A donor off centre in a square quantum well in a magnetic field

An electron between hard walls at z = 0 and 1.5 has H = ½(p + A)² − 1/r, with r measured from z = 0.1875 on the axis, and A = 2.5(−y, x), in effective atomic units. In the continuum, enclose E, the lowest level with L_z = −1, measured from (2/9)π² + 2.5.

Bounds are rounded outwards (lower ones down, upper ones up), with the costs Δ rounded down, and θ and the lowest K up. Percentages come from the printed bounds, and the one after “at most” is rounded up.

With ρ the distance in the plane, 1/r ≤ 1/ρ, and dropping the diamagnetic term gives the two-dimensional level n = 3/2, E ≥ −2/9 − 5, the last term being B(L_z − 1)/2.

Subband n is sin(nπz/1.5). The next six subbands, 2, 3, 4, 5, 6 and 7, cost 3, 8, 15, 24, 35 and 48 times (2/9)π² more than the lowest, or at least Δ = 6.57, 17.5, 32.8, 52.6, 76.7 and 105. Hydrogen's ground state and the diamagnetic inequality give ⟨1/r⟩ ≤ √(2⟨K⟩) for the whole kinetic energy K. The ratio of that bound to K's excess over the threshold falls as K grows. So in the higher subbands it is greatest at their lowest K, about 11.3, where it's √22.6/6.57 ≤ θ = 0.73. So 0.27Δ is left after the attraction. Let V(ρ) be the elements of 1/r from the lowest subband, with V₁ the diagonal one. Keeping that subband alone, the planar well of depth V₁ bounds E from above. Completing a square with each higher subband's remaining cost gives the deeper well W = V₁ + ΣV²/(0.27Δ), which bounds it from below. The table shows three of the V. Its W sums five, unrounded, and charges the rest of the variance to the sixth Δ.
ρ | 1/ρ | V₁ | V to 2 | V to 3 | V to 4 | variance of 1/r | W | 3.06/ρ − 4.75 + 3.125ρ²
0.06 | 16.7 | 2.61 | 1.8 | 1.3 | 0.89 | 6.5 | 4.95 | 46.3
0.09 | 11.1 | 2.43 | 1.5 | 0.93 | 0.57 | 3.7 | 3.95 | 29.3
0.1 | 10.0 | 2.37 | 1.4 | 0.85 | 0.50 | 3.2 | 3.72 | 25.9
0.2 | 5.00 | 2.00 | 0.91 | 0.36 | 0.14 | 0.99 | 2.50 | 10.7
0.3 | 3.33 | 1.73 | 0.62 | 0.16 | 0.040 | 0.42 | 1.96 | 5.73
0.4 | 2.50 | 1.53 | 0.44 | 0.073 | 0.0089 | 0.20 | 1.64 | 3.40
0.6 | 1.67 | 1.23 | 0.24 | 0.0066 | −0.0017 | 0.059 | 1.26 | 1.48
0.9 | 1.11 | 0.935 | 0.11 | −0.010 | 1.8e-4 | 0.013 | 0.942 | 1.18
1 | 1.00 | 0.863 | 0.090 | −0.010 | 6.6e-4 | 0.0082 | 0.868 | 1.44
2 | 0.500 | 0.478 | 0.016 | −0.0036 | 7.9e-4 | 2.7e-4 | 0.478 | 9.28
The last column is proved to exceed W, so E ≥ −5 + 4.75 − 3.06²/(2·1.5²) ≥ −2.34. The mean squared separation along z is 2.25·(43/192 − 0.5/π²) ≈ 0.390, so far out V₁ ≈ 1/ρ − 0.195/ρ³.

Fine staircases put V₁'s level between −1.0579 and −1.0572, so E ≤ −1.0572. All the V² add up to the variance of 1/r in the lowest subband, so W's sum can stop after a few terms, with the remainder charged to the next Δ:
terms | next Δ | lower | gap/binding | seconds
0 | 6.57 | −1.0974 | 3.8% | 0.4
1 | 17.5 | −1.0955 | 3.6% | 0.4
2 | 32.8 | −1.0954 | 3.6% | 0.4
3 | 52.6 | −1.0954 | 3.6% | 0.5
5 | 105 | −1.0954 | 3.6% | 0.4
So one subband misses at most 3.7% of the binding energy, which is taken at the upper bound. The staircases' own error is 1.8% of the last gap.

The one-subband state has ⟨ρ⟩ ≈ 0.811 and ⟨V₁⟩ ≈ 1.07, and ⟨V²⟩/Δ is 0.064/6.57 ≈ 0.0097 for 2, 0.0038/17.5 ≈ 2.2e-4 for 3, 6.7e-4/32.8 ≈ 2.0e-5 for 4, 1.4e-4/52.6 ≈ 2.7e-6 for 5 and 3.8e-5/76.7 ≈ 5.0e-7 for 6 (uncertified).

Scaling the whole geometry, with each E measured from its own subband:
width | θ | lower | upper | gap/binding
0.45 | 0.2 | −1.374636 | −1.373719 | 0.067%
0.9 | 0.41 | −1.23268 | −1.22797 | 0.38%
1.2 | 0.56 | −1.1513 | −1.1379 | 1.2%
1.5 | 0.73 | −1.0954 | −1.0572 | 3.6%
1.8 | over 0.75 | not tried | – | –